The order of the low levels of BLiH⁷⁺ (line, R = 0.8 bohr)

Two electrons move in the continuum around fixed nuclei: B, H and Li lie on a line in that order, with spacing R, where R = 0.8. In atomic units Ĥ = h₁ + h₂ + 1/r₁₂, with h = −∇²/2 − 5/r_B − 1/r_H − 3/r_Li. Energies omit the nuclear repulsion, 3/0.8 + 5/0.8 + 15/1.6 = 19.375. The point group is C∞v, of whose rotations about the z axis only multiples of 45° are used to sort the states. Levels are numbered 1¹Σ⁺, 2¹Σ⁺, … in each sector. How much of their order can be proved?

Bounds are rounded outwards (lower ones down, upper ones up). Gaps come from the printed numbers.

The states of h below −1.82 are counted by the eigenvalues above 1 of its Birman–Schwinger kernel. Expanding that in 1950 Sturmians, with a bound on the rest, shows that eigenvalue number 32 is at most 0.979, so there are only 31: 11×σ + 6×π + 3×δ + φ. Gaussian orbitals |i⟩ approximate those, and 3×σ + 2×π more allow for correlation. Bounds on their residuals prove h ≥ Σ eᵢ|i⟩⟨i| − 1.82(1 − P), where P projects on all 38. These are the main ones used below, with their radius about the centre of charge, their mean inverse distance from each kind of centre (which shows where they sit) and their e:

orbital | √⟨r²⟩ | ⟨1/r_B⟩ | ⟨1/r_H⟩ | ⟨1/r_Li⟩ | e
1σ | 0.695 | 4.98 | 1.29 | 0.63 | −15.660
2σ | 0.946 | 0.83 | 1.64 | 2.63 | −9.234
3σ | 0.914 | 1.34 | 1.76 | 1.62 | −6.695
1π | 1.05 | 1.28 | 1.10 | 0.71 | −5.994
4σ | 1.4 | 1.34 | 0.77 | 0.50 | −5.240
2π | 1.4 | 0.82 | 0.90 | 0.95 | −4.362
5σ | 1.8 | 0.65 | 0.86 | 0.84 | −4.004
1δ | 1.6 | 0.70 | 0.72 | 0.59 | −3.507

Without repulsion a configuration has its bare energy, the sum of its e. A state with an electron outside P is only known to lie above −15.660 − 1.82 = −17.480, a ceiling on every bound from these orbitals. Bazley's projection restores part of the repulsion: by Cauchy–Schwarz, 1/r₁₂ is at least the operator that is (Q r₁₂ Q)⁻¹ on a set Q of configurations and 0 elsewhere, so that replacement lowers every level. Here Q holds all 1444 products, and the true Ĥ in the same space gives upper bounds (160 s). Each gap is relative to the level's distance below the one-electron ion at −15.656.

level | leading configuration (uncertified) | its bare energy | lower | upper | gap
1¹Σ⁺ | (1σ)² 98% | −15.660 − 15.660 = −31.320 | −28.655 | −28.349 | 2.4%
1³Σ⁺ | 1σ 2σ 99% | −15.660 − 9.234 = −24.894 | −24.146 | −24.130 | 0.19%
2¹Σ⁺ | 1σ 2σ 98% | −15.660 − 9.234 = −24.894 | −24.113 | −24.085 | 0.33%
2³Σ⁺ | 1σ 3σ 98% | −15.660 − 6.695 = −22.355 | −21.308 | −21.273 | 0.62%
3¹Σ⁺ | 1σ 3σ 96% | −15.660 − 6.695 = −22.355 | −21.141 | −21.038 | 1.9%
1³Π | 1σ 1π 96% | −15.660 − 5.994 = −21.654 | −20.586 | −20.555 | 0.63%
1¹Π | 1σ 1π 93% | −15.660 − 5.994 = −21.654 | −20.507 | −20.447 | 1.3%
3³Σ⁺ | 1σ 4σ 97% | −15.660 − 5.240 = −20.900 | −19.910 | −19.877 | 0.78%
4¹Σ⁺ | 1σ 4σ 92% | −15.660 − 5.240 = −20.900 | −19.802 | −19.719 | 2.0%
2³Π | 1σ 2π 95% | −15.660 − 4.362 = −20.022 | −19.278 | −19.244 | 0.95%
2¹Π | 1σ 2π 92% | −15.660 − 4.362 = −20.022 | −19.239 | −19.182 | 1.6%
4³Σ⁺ | 1σ 5σ 95% | −15.660 − 4.004 = −19.664 | −19.086 | −19.060 | 0.76%
5¹Σ⁺ | 1σ 5σ 91% | −15.660 − 4.004 = −19.664 | −19.071 | −19.033 | 1.1%
1³Δ | 1σ 1δ 97% | −15.660 − 3.507 = −19.167 | −18.531 | −18.490 | 1.4%
1¹Δ | 1σ 1δ 97% | −15.660 − 3.507 = −19.167 | −18.531 | −18.487 | 1.6%

The same calculation puts every other level at −18.255 or above, so exactly 5·1 + 3·2 + 4·3 + 3·6 = 41 states lie lower, counting each level's spin and spatial degeneracy. The proved order is 1¹Σ⁺ < 1³Σ⁺ < 2¹Σ⁺ < 2³Σ⁺ < 3¹Σ⁺ < 1³Π < 1¹Π < 3³Σ⁺ < 4¹Σ⁺ < 2³Π < 2¹Π < {4³Σ⁺, 5¹Σ⁺} < {1³Δ, 1¹Δ}, with overlapping enclosures in braces.

Separate Temple–Lehmann bounds with correlated Gaussians narrow 1¹Σ⁺ to [−28.364950, −28.3648732], 1³Σ⁺ to [−24.131719, −24.131590], 2¹Σ⁺ to [−24.08783, −24.08751] and 1³Π to [−20.56058, −20.55890].

Where one configuration makes up at least half of both a triplet and a singlet of the same symmetry, the best of these enclosures test Hund's rule. The means are those of the pure configuration in each spin:

configuration | levels | ⟨r₁₂⟩ | ⟨1/r₁₂⟩ | singlet − triplet | lower level
1σ 2σ | 1³Σ⁺, 2¹Σ⁺ | 1.44, 1.42 | 0.777, 0.838 | [0.043760, 0.044209] | triplet
1σ 3σ | 2³Σ⁺, 3¹Σ⁺ | 1.16, 1.11 | 1.09, 1.35 | [0.132, 0.270] | triplet
1σ 1π | 1³Π, 1¹Π | 1.04, 0.980 | 1.16, 1.34 | [0.05190, 0.11358] | triplet
1σ 4σ | 3³Σ⁺, 4¹Σ⁺ | 1.12, 1.09 | 1.06, 1.28 | [0.075, 0.191] | triplet
1σ 2π | 2³Π, 2¹Π | 1.58, 1.56 | 0.777, 0.835 | [0.005, 0.096] | triplet
1σ 5σ | 4³Σ⁺, 5¹Σ⁺ | 1.91, 1.91 | 0.628, 0.650 | [−0.011, 0.053] | undecided
1σ 1δ | 1³Δ, 1¹Δ | 1.64, 1.64 | 0.702, 0.708 | [−0.041, 0.044] | undecided